One electron on the bare nuclei of C₃H₇OP (SMILES OC/C=C\P)

The 12 nuclei of C₃H₇OP are fixed by this idealized Z-matrix, in bohr and degrees:
O1
C2 O1 2.7
C3 C2 2.8 O1 108
C4 C3 2.55 C2 129 O1 120
P5 C4 3.5 C3 124 C2 0
H6 O1 1.85 C2 106 C3 −60
H7 C2 2.05 O1 108 H6 180
H8 C2 2.05 O1 108 H6 65
H9 C3 2.05 C2 114 O1 −60
H10 C4 2.05 C3 118 C2 180
H11 P5 2.7 C4 99 C3 155
H12 P5 2.7 C4 99 C3 60
One nonrelativistic electron in ℝ³ has H = −½Δ − Σ Zᵢ/rᵢ in atomic units. We enclose the deepest levels of this ion, C₃H₇OP⁴⁷⁺.

Bounds are rounded outwards (lower ones down, upper ones up). Percentages come from the printed numbers.

Near a nucleus Z, the other 11 attract by Φ + U₁ + U₂ + …, where the multipole Uₗ has the angular mean square (Mₗrˡ)²/(2l+1), so M₁ is the field. Its 1s level should be near e = −Z²/2 − Φ. Distances are shown rounded, but all sums use them unrounded.
O1: Φ = 6/2.7 + 6/4.45 + 6/6.56 + 15/8.15 + 1/1.85 + 2×1/3.86 + 1/5.03 + 1/8.11 + 1/10.6 + 1/8.51 ≈ 7.918, so e ≈ −39.918. The fields, 0.82 from C2, 0.30 from C3, 0.29 from H6, 0.23 from P5 and 7 more, combine to M₁ = 1.57; M₂ = 0.347 and M₃ = 0.166.
P5: Φ = 8/8.15 + 6/6.31 + 6/5.36 + 6/3.5 + 1/7.60 + 1/7.73 + 1/5.49 + 1/7.21 + 1/4.82 + 2×1/2.7 ≈ 6.296, so e ≈ −118.796. The fields, 0.49 from C4, 0.21 from C3, 0.15 from C2, 0.14 from H11 and 7 more, combine to M₁ = 0.954; M₂ = 0.156 and M₃ = 0.058.

Cutting space into disjoint balls and their exterior, with Neumann conditions, lowers every level. For a nucleus alone in a ball of radius d, the slopes of hydrogen's regular s and p solutions at Zd give floors, in units of Z²: P (d = 1) has its first two levels above −0.501×225 and −0.126×225; O (d = 1) has its first two levels above −0.501×64 and −0.159×64; C (d = 0.7) has no level under −0.522×36; H (d = 0.6) has no level under −2.557. In P5's ball the others attract by at most Σ Z/(distance − 1) ≈ 8/7.15 + 6/5.31 + 6/4.36 + 6/2.5 + 1/6.60 + 1/6.73 + 1/4.49 + 1/6.21 + 1/3.82 + 2×1/1.7, which rounds up to 8.2. The exterior's potential is harmonic, so it is lowest on some ball's surface. For each ball, here are that attraction, the floors under its first two levels, and the floor under the potential on its surface.
ball | others | first | second | surface
O1 | 11.0 | −43.1 | −21.2 | −19.0
C2, C4 | 13.6 | −32.4 | – | −22.2
C3 | 13.7 | −32.5 | – | −22.3
P5 | 8.2 | −121.0 | −36.6 | −23.2
H6 (the worst H) | 14.1 | −16.7 | – | −15.8
So at most 2 levels lie under ρ = −36.6, set by P5's second level, and the ground energy is at least −121, against −1152 for the united atom. The balls tried give no ρ a full hartree above the 1s levels of C, so those aren't enclosed.

With that count, Temple's lower bound lies about σ²/(−36.6 − e) under the energy of a trial function with variance σ². A plain 1s has σ² ≈ M₁²/Z² + 9M₂²/2Z⁴ + 45M₃²/Z⁶. The factor 1 + Σ Uₗ(1/(lZ²) + r/((l+1)Z)), over l ≤ L, cancels those multipoles and gains about 9M₁²/4Z⁴ + 15M₂²/2Z⁶ + 525M₃²/8Z⁸.
O1: σ² ≈ 1.57²/64 + 0.347²/910 + 0.166²/5825 ≈ 0.039, and with every remainder bounded it is at most 0.039, costing 0.039/3.32 = 0.012. Polarizing gains 0.0014 + 3.4×10⁻⁶ + 1.1×10⁻⁷, and leaves σ² ≤ 0.00020, 2.1×10⁻⁵, 1.5×10⁻⁵ for L = 1, 2, 3.
P5: σ² ≈ 0.954²/225 + 0.156²/11250 + 0.058²/253125 ≈ 0.0040, and with every remainder bounded it is at most 0.0041, costing 0.0041/82.2 = 5.0×10⁻⁵. Polarizing gains 4.0×10⁻⁵ + 1.6×10⁻⁸ + 8.6×10⁻¹¹, and leaves σ² ≤ 2.4×10⁻⁶, 2.7×10⁻⁸, 1.2×10⁻⁸ for L = 1, 2, 3.

Lehmann's method treats the 2 functions together: if (H−λ)(H−ρ) is negative on the span of m of them, m levels lie between λ and ρ. Terms between sites are bounded by Cauchy–Schwarz. This and Ritz's upper bounds take 0.2 s of interval arithmetic. The table has each level's enclosure without polarization, its widths before rounding as L grows, and the best enclosure.
level | near | L=0 | widths at L=1, 2, 3 | best | width/Φ
1 | P5 | [−118.796092, −118.796041] | 3×10⁻⁸, 3×10⁻¹⁰, 1×10⁻¹⁰ | [−118.796082311, −118.796082309] | 3×10⁻⁸%
2 | O1 | [−39.930, −39.917] | 6×10⁻⁵, 6×10⁻⁶, 4×10⁻⁶ | [−39.919199, −39.919194] | 6×10⁻⁵%

To more digits O1's e is in [−39.9178432, −39.9178431], so level 2 lies between 0.00135 and 0.00136 below it. The balls' −121 was 1.9% too low.